A band-filling lower bound for the attractive Hubbard model on the star lattice at n = 3/2

Spin-½ electrons move on an infinite two-dimensional lattice with sites A, B, C, D, E and F in each cell. Each cell's bonds, with the far end's cell offset in brackets, are of two types:
  α (in triangles): A–B, A–C, B–C, D–E, D–F, E–F, with t = 1
  β (between triangles): A–D, E–B(1,0), F–C(0,1), with t = 1.5
Each site has three bonds.

  H = −Σ_bonds t T_ij + Σ_sites U d_i,

with T_ij = Σ_σ (c†_iσ c_jσ + h.c.), n_i = n_i↑ + n_i↓ and d_i = n_i↑ n_i↓. Here U = −3. There are n = 3/2 electrons per site, or 9 per cell, and e is the ground-state energy per site. How well does Pauli's principle for the Hubbard operators bound e?

Bounds are rounded outwards (lower ones down, upper ones up). Gaps and percentages come from the printed numbers.

All sites are equivalent, so a ground state averaged over lattice symmetries and spin rotations has ⟨n_iσ⟩ = 3/4. Split c_σ into ξ_σ = c_σ(1 − n_−σ) and η_σ = c_σ n_−σ. Their mean anticommutators are 1/4 and 3/4, with no cross term. On a site Σ_σ η†η = 2d and ξ†η = 0, so for any μ and λ, H − μN is a quadratic form in (ξ, η). Each level ε of the hopping matrix gives it the block [[ε − μ, ε − λ], [ε − λ, ε − μ − 1.5]]. Since 0 ≤ A†A ≤ {A, A†} for any sum A of these operators, the matching block of occupations lies between 0 and diag(1/4, 3/4). Its least energy f is the sum of the negative eigenvalues of that diagonal matrix times the form's block. They solve E² − τE + D = 0, with τ the product's trace and D its determinant. With both spins,
  e ≥ 1.5μ + 2 avg f(ε),
where avg is the mean over the levels.

At wave vector k the levels solve ε⁶ − 12.75ε⁴ + 4ε³ + (37.6875 − 4.5 cos k₁ − 4.5 cos k₂ − 4.5 cos(k₁ − k₂))ε² − (12 − 9 cos k₁ − 9 cos k₂ − 9 cos(k₁ − k₂))ε − 14.140625 + 5.625 cos k₁ + 5.625 cos k₂ + 5.625 cos(k₁ − k₂) = 0. Let w sum the products of t over the walks of j steps from A to each site. By j:
    1: 1.5 on D; 1 on B, C. Σw² = 4.25.
    2: 4.25 on A; 1.5 on E(−1,0), F(0,−1), E, F; 1 on B, C. Σw² = 29.0625.
    3: 9.375 on D; 7.5 on B, C; 2.25 on C(0,1), B(1,0); 2 on A; 1.5 on D(−1,0), E(−1,0), F(−1,0), D(0,−1), E(0,−1), F(0,−1), E, F. Σw² ≈ 232.52.
    4: 29.0625 on A; 14.25 on E(−1,0), F(0,−1), E, F; 11.75 on B, C; 6 on D; 3 on D(−1,0), F(−1,0), D(0,−1), E(0,−1); 2.25 on A(−1,0), C(−1,1), A(0,−1), A(0,1), B(0,1), C(0,1), B(1,−1), A(1,0), B(1,0), C(1,0). Σw² ≈ 2055.6.
The moment M_j = avg ε^j is (−1)^j w at the start, and M_2j = Σw². These and longer walks give M_1 = 0, M_2 = 4.25, M_3 = −2, M_4 = 29.0625, M_5 = −32.5, M_6 ≈ 232.52, M_7 = −404.25 and M_8 ≈ 2055.6. Numbers marked ≈ are rounded from exact fractions, which the later steps use.

A site's |t| add up to 3.5, so x = ε/3.5 lies in [−1, 1], and any polynomial p(x) ≤ f there gives a bound. It suffices that p ≤ 0, p ≤ τ and p² − τp + D ≥ 0, which exact root isolation confirms. The mean of x^j is M_j/3.5^j, shown rounded where it is long.
  μ = 0.9, λ = 1.6: τ = ε − 2.025, D = −0.01875ε − 0.075, p = −0.827x² + 2.89x − 2.154, and 1.35 + 2(−2.154 − 0.827 × 17/49) gives e ≥ −3.5319.
  μ = 0.8, λ = 1.5: τ = ε − 1.925, D = −0.01875ε − 0.076875, p = −0.661x⁴ − 0.944x³ − 0.311x² + 3.468x − 1.97, and 1.2 + 2(−1.97 − 0.311 × 17/49 − 0.944 × (−16/343) − 0.661 × 0.19367) gives e ≥ −3.1238.
  μ = 1, λ = 1.6: τ = ε − 2.125, D = −0.05625ε − 0.01125, p = −0.211x⁶ − 0.581x⁵ − 0.652x⁴ − 0.432x³ − 0.207x² + 3.435x − 2.134, and 1.5 + 2(−2.134 − 0.207 × 17/49 − 0.432 × (−16/343) − 0.652 × 0.19367 − 0.581 × (−0.061879) − 0.211 × 0.12649) gives e ≥ −3.1054.
For the last, with each entry rounded from its exact value:
ε | τ | D | roots | f | p
−3.5 | −5.625 | 0.186 | −5.592, −0.033 | −5.625 | −5.626
−2.625 | −4.750 | 0.136 | −4.721, −0.029 | −4.750 | −4.750
−1.75 | −3.875 | 0.087 | −3.852, −0.023 | −3.875 | −3.875
−0.875 | −3.000 | 0.038 | −2.987, −0.013 | −3.000 | −3.001
0 | −2.125 | −0.011 | −2.130, 0.005 | −2.130 | −2.134
0.875 | −1.250 | −0.060 | −1.297, 0.047 | −1.297 | −1.298
1.75 | −0.375 | −0.110 | −0.568, 0.193 | −0.568 | −0.584
2.625 | 0.500 | −0.159 | −0.221, 0.721 | −0.221 | −0.238
3.5 | 1.375 | −0.208 | −0.138, 1.513 | −0.138 | −0.782

Upper bounds come from trial states. Uncorrelated sites, filled at random so as to minimize just the on-site terms, have energy −2.25. A BCS state (on-site pair amplitudes up to 0.25) gives e ≤ −2.9642. Separate strips holding 8/9 of the bonds, in matrix-product states of bond dimension 120, give e ≤ −2.9767. A gap is the distance from a lower bound to −2.9767, relative to the energy −2.25 + 2.9767 = 0.7267 gained over the uncorrelated sites.

Higher degrees use longer walks:
highest degree allowed | μ | λ | lower bound | gap | seconds
2 | 0.9 | 1.6 | −3.5319 | 76% | 0.2
4 | 0.8 | 1.5 | −3.1238 | 20% | 0.2
6 | 1 | 1.6 | −3.1054 | 18% | 0.2
8 | 0.95 | 1.6 | −3.0962 | 16% | 0.3
12 | 0.92 | 1.59 | −3.0931 | 16% | 0.3
16 | 0.92 | 1.59 | −3.0924 | 16% | 0.5
24 | 0.92 | 1.59 | −3.0924 | 16% | 1

Bounding the two parts of H separately gives −1.2171 for the free band (at degree 24) and −2.25 for the on-site term, or −3.4671 together, a gap of 67%. The table's last row closes 76% of that. With λ = μ, so that no multiple of ξ†η = 0 is added to H − μ Σ c†c, degree 24 gives −3.2274 in place of −3.0924.

Anderson's bound instead spreads one cell of H − μN over equivalent terms of an operator h on the sites A00 D00 E00 F00 C01 B10, numbered from 1, and takes its lowest level over all particle numbers. Sites are named by position, so B10 is site B of cell (1,0). The best weights, at μ = 0.12, round to
  h = −6(T_23 + T_24 + T_34)/3 − 4.5(T_12 + T_36 + T_45)/3 − 2.3(d_1 + d_5 + d_6)/3 − 15.7(d_2 + d_3 + d_4)/3 − 1.63(n_1 + n_5 + n_6)/3 + 0.91(n_2 + n_3 + n_4)/3.
With 0, 1, 2, … electrons the lowest levels are about 0.00, −4.30, −10.47, −12.03, −14.52, −15.96, −18.39, −18.80, −19.527, −19.11, −19.522, −19.02, −19.44. The proved minimum gives e ≥ [−19.5269 + 0.12 × 9]/6 ≥ −3.0745. A separate certificate, not shown, has less rounded coefficients, and its own minimum over all particle numbers gives −3.0741.
Below, U varies, and new upper bounds are from mean-field states.
U | separate parts | degree 24 | cluster | upper bound
−0.75 | −1.7796 | −1.6574 | −1.6919 | −1.6362
−1.5 | −2.3421 | −2.1228 | −2.1428 | −2.0623
−3 | −3.4671 | −3.0924 | −3.0741 | −2.9767
−6 | −5.7171 | −5.1235 | −5.0526 | −4.9521
−12 | −10.2171 | −9.3810 | −9.3067 | −9.2494
The cluster beats the degree-24 bound at U = −3, −6 and −12.

Result: −3.0741 ≤ e ≤ −2.9767, a gap of 13%. The lower bound comes from the separate certificate for the cluster. The best mean-field energy found, −2.9642, is too high by 0.0125 to 0.1099.